Charge transfer with four strictly correlated electrons on 8 sites of a square lattice

A finite lattice model has four electrons, at most one per site. The sites are A (0,0), B (1,0), C (2,0), D (4,0), E (5,0), F (5,1), G (6,1), H (4,2):

  A B C   D E
            F G
          H

The Coulomb pair energy 100/r is rounded to w = 100, 71, 50, 45, 35, 33, 32, 28, 25, 24, 22, 20, 20, 16 at squared distances r² = 1, 2, 4, 5, 8, 9, 10, 13, 16, 17, 20, 25, 26, 37. For 0 ≤ x ≤ 1 the mean occupations are ρ = A x, B x, C x, D 0.6, E 1 − x, F 1 − x, G 1 − x, H 0.4. A plan is a mixture of configurations (lists of occupied sites) with these means, and V(x) is the least mean repulsion of any plan.

The pair energies are
    B   C  D   E   F   G  H
A 100  50 25  20  20  16 22
B     100 33  25  24  20 28
C         50  33  32  24 35
D            100  71  45 50
E                100  71 45
F                    100 71
G                        45

Lower bounds. For a potential u on the sites, let c be the least of repulsion minus summed u over the 70 configurations. Averaging over a plan gives V(x) ≥ c + Σ u_i ρ_i(x), a line of slope u_A + u_B + u_C − u_E − u_F − u_G. Each u below is optimal at the stated x, and a configuration that attains c is in brackets.
1. At x = 0, u = (0, 13, 33, 160, 210, 236, 155, 105) has c = 277 − 551 = −274 (ADFG) and Σuρ = 739 − 555x, so V ≥ 465 − 555x.
2. At x = 1, u = (87, 151, 125, 48, 18, 16, 0, 25) has c = 358 − 411 = −53 (ABCD) and Σuρ = 72.8 + 329x, so V ≥ 19.8 + 329x.
3. Lines 1 and 2 cross at x ≈ 0.50, where u = (11, 70, 45, 66, 73, 54, 13, 0) has c = 273 − 201 = 72 (ABDF) and Σuρ = 179.6 − 14x, so V ≥ 251.6 − 14x.
4. Lines 1 and 3 cross at x ≈ 0.39, where u = (0, 17, 36, 117, 134, 133, 74, 57) has c = 255 − 303 = −48 (ACEF) and Σuρ = 434 − 288x, so V ≥ 386 − 288x.
5. Lines 2 and 3 cross at x ≈ 0.68, where u = (59, 120, 94, 41, 14, 37, 0, 22) has c = 326 − 310 = 16 (ABCF) and Σuρ = 84.4 + 222x, so V ≥ 100.4 + 222x.
6. Lines 1 and 4 cross at x ≈ 0.30, where u = (0, 16, 39, 142, 186, 190, 127, 83) has c = 336 − 518 = −182 (ADEF) and Σuρ = 621.4 − 448x, so V ≥ 439.4 − 448x.
7. Lines 3 and 4 cross at x ≈ 0.49, where u = (0, 18, 43, 120, 127, 126, 70, 54) has c = 248 − 289 = −41 (ACDF) and Σuρ = 416.6 − 262x, so V ≥ 375.6 − 262x.
8. Lines 3 and 5 cross at x ≈ 0.64, where u = (14, 75, 50, 19, 21, 45, 7, 0) has c = 273 − 153 = 120 (ABDF) and Σuρ = 84.4 + 66x, so V ≥ 204.4 + 66x.
9. Lines 2 and 5 cross at x ≈ 0.75, where u = (84, 146, 120, 67, 39, 37, 0, 22) has c = 328 − 389 = −61 (ABCE) and Σuρ = 125 + 274x, so V ≥ 64 + 274x.
10. Lines 1 and 6 cross at x ≈ 0.24, where u = (0, 16, 36, 160, 207, 229, 148, 101) has c = 336 − 596 = −260 (ADEF) and Σuρ = 720.4 − 532x, so V ≥ 460.4 − 532x.
11. Lines 4 and 6 cross at x ≈ 0.33, where u = (0, 16, 35, 116, 134, 134, 75, 57) has c = 255 − 303 = −48 (ACEF) and Σuρ = 435.4 − 292x, so V ≥ 387.4 − 292x.
12. Lines 3 and 8 cross at x = 0.59, where u = (11, 70, 45, 62, 69, 50, 9, 0) has c = 273 − 193 = 80 (ABDF) and Σuρ = 165.2 − 2x, so V ≥ 245.2 − 2x.
13. Lines 2 and 9 cross at x ≈ 0.80, where u = (86, 150, 124, 48, 18, 16, 0, 24) has c = 358 − 408 = −50 (ABCD) and Σuρ = 72.4 + 326x, so V ≥ 22.4 + 326x.

Upper bounds. At both ends, and wherever the highest line changes, a plan attains it:
x = 0: 0.6 DEFG + 0.4 EFGH costs 0.6·487 + 0.4·432 = 465.
Lines 1 and 10, x = 4.6/23 = 0.2: 0.2 ADFG + 0.2 BEFG + 0.2 CEFG + 0.2 DEFH + 0.2 DEGH costs 0.2·277 + 0.2·340 + 0.2·360 + 0.2·437 + 0.2·356 = 354.
Lines 10 and 6, x = 21/84 = 0.25: 0.25 CEFG + 0.25 DEGH + 0.15 ADFG + 0.15 BEFH + 0.1 ADEF + 0.1 BDFG costs 0.25·360 + 0.25·356 + 0.15·277 + 0.15·293 + 0.1·336 + 0.1·293 = 327.4.
Lines 6 and 11, x = 52/156 = 1/3: 1/3 CEGH + 4/15 ADEF + 4/15 BDFG + 1/15 ADFG + 1/15 BEFH costs (1/3)·253 + (4/15)·336 + (4/15)·293 + (1/15)·277 + (1/15)·293 = 4351/15.
Lines 11 and 4, x = 1.4/4 = 0.35: 0.3 BDFG + 0.3 CEGH + 0.2 ADEF + 0.05 ACEF + 0.05 ADEG + 0.05 ADFH + 0.05 BEFH costs 0.3·293 + 0.3·253 + 0.2·336 + 0.05·255 + 0.05·277 + 0.05·259 + 0.05·293 = 285.2.
Lines 4 and 7, x = 10.4/26 = 0.4: 0.2 ACEF + 0.2 ADFH + 0.2 BDEG + 0.2 BDFG + 0.2 CEGH costs 0.2·255 + 0.2·259 + 0.2·294 + 0.2·293 + 0.2·253 = 270.8.
Lines 7 and 3, x = 124/248 = 0.5: 0.4 ACEF + 0.4 BDGH + 0.1 ACDF + 0.1 BDEG costs 0.4·255 + 0.4·221 + 0.1·248 + 0.1·294 = 244.6.
Lines 3 and 12, x = 6.4/12 = 8/15: 1/3 BDGH + 0.2 ACEF + 2/15 ACDF + 2/15 ACEG + 1/15 ABDF + 1/15 BCEF + 1/15 BDEH costs (1/3)·221 + 0.2·255 + (2/15)·248 + (2/15)·214 + (1/15)·273 + (1/15)·314 + (1/15)·281 = 3662/15.
Lines 12 and 8, x = 40.8/68 = 0.6: 0.2 ABDF + 0.2 ACDF + 0.2 ACEH + 0.2 BCEG + 0.2 BDGH costs 0.2·273 + 0.2·248 + 0.2·205 + 0.2·273 + 0.2·221 = 244.
Lines 8 and 5, x = 104/156 = 2/3: 1/3 ABDF + 4/15 ACDG + 4/15 BCEH + 1/15 ACEH + 1/15 BCGH costs (1/3)·273 + (4/15)·210 + (4/15)·266 + (1/15)·205 + (1/15)·252 = 248.4.
Lines 5 and 9, x = 36.4/52 = 0.7: 0.3 ACDG + 0.3 BCEH + 0.2 ABDF + 0.1 ABCF + 0.1 ABDH costs 0.3·210 + 0.3·266 + 0.2·273 + 0.1·326 + 0.1·258 = 255.8.
Lines 9 and 13, x = 41.6/52 = 0.8: 0.2 ABCE + 0.2 ABCF + 0.2 ABDH + 0.2 ACDH + 0.2 BCDG costs 0.2·328 + 0.2·326 + 0.2·258 + 0.2·232 + 0.2·272 = 283.2.
Lines 13 and 2, x = 2.6/3 = 13/15: 0.2 ABCD + 2/15 ABCE + 2/15 ABCF + 2/15 ABCG + 2/15 ABDH + 2/15 ACDH + 2/15 BCDH costs 0.2·358 + (2/15)·328 + (2/15)·326 + (2/15)·310 + (2/15)·258 + (2/15)·232 + (2/15)·296 = 4574/15.
x = 1: 0.6 ABCD + 0.4 ABCH costs 0.6·358 + 0.4·335 = 348.8.
Mixing neighbouring plans attains it in between, so V is exact throughout. Its greatest sag below its end-to-end chord is 162.3, and relative to that the largest gap was 36% with 2 lines, 16% with 3, 5.1% with 4, 3.7% with 5, 2.5% with 6 or 7, 1.7% with 8, 0.56% with 9, 0.42% with 10 or 11 and 0.12% with 12.

At a kink two potentials are optimal, so their difference stops a combination of counts n from fluctuating:
x | slope | in every optimal plan
0.2 | −555 → −532 | 10n(BC) + 7n(AD) + 4n(E) + 3n(H) = 14, and also n(BCD) = 1
0.25 | −532 → −448 | 8n(C) + 7n(AB) + n(DH) − 6n(F) = 2
1/3 | −448 → −292 | 26n(AB) + 24n(C) + 13n(DH) − 2n(F) = 37, and also n(ABC) = 1
0.35 | −292 → −288 | n(BCD) − n(FG) = 0
0.4 | −288 → −262 | 14n(C) + 10n(D) + 8n(B) + 7n(A) + 4n(H) + 3n(G) = 21, and also n(CD) = 1
0.5 | −262 → −14 | 106n(B) + 65n(A) + 56n(C) − 3n(G) − 18n(F) = 103, and also n(AB) = 1
8/15 | −14 → −2 | n(ABCH) = 2
0.6 | −2 → 66 | 53n(E) + 48n(D) + 10n(F) + 7n(G) + 5n(H) + 2n(A) = 60, and also n(DE) = 1
2/3 | 66 → 222 | 52n(AB) + 51n(C) + 29n(DH) − n(F) = 132, and also n(ABC) = 2
0.7 | 222 → 274 | 26n(BCD) + 25n(AE) = 77
0.8 | 274 → 326 | 25n(BC) + 23n(AH) + 21n(G) + 2n(D) = 73, and also n(DEF) = 1
13/15 | 326 → 329 | n(ABCH) = 3
For any bias b between −262 and −14, V(x) − bx is least at x = 0.5.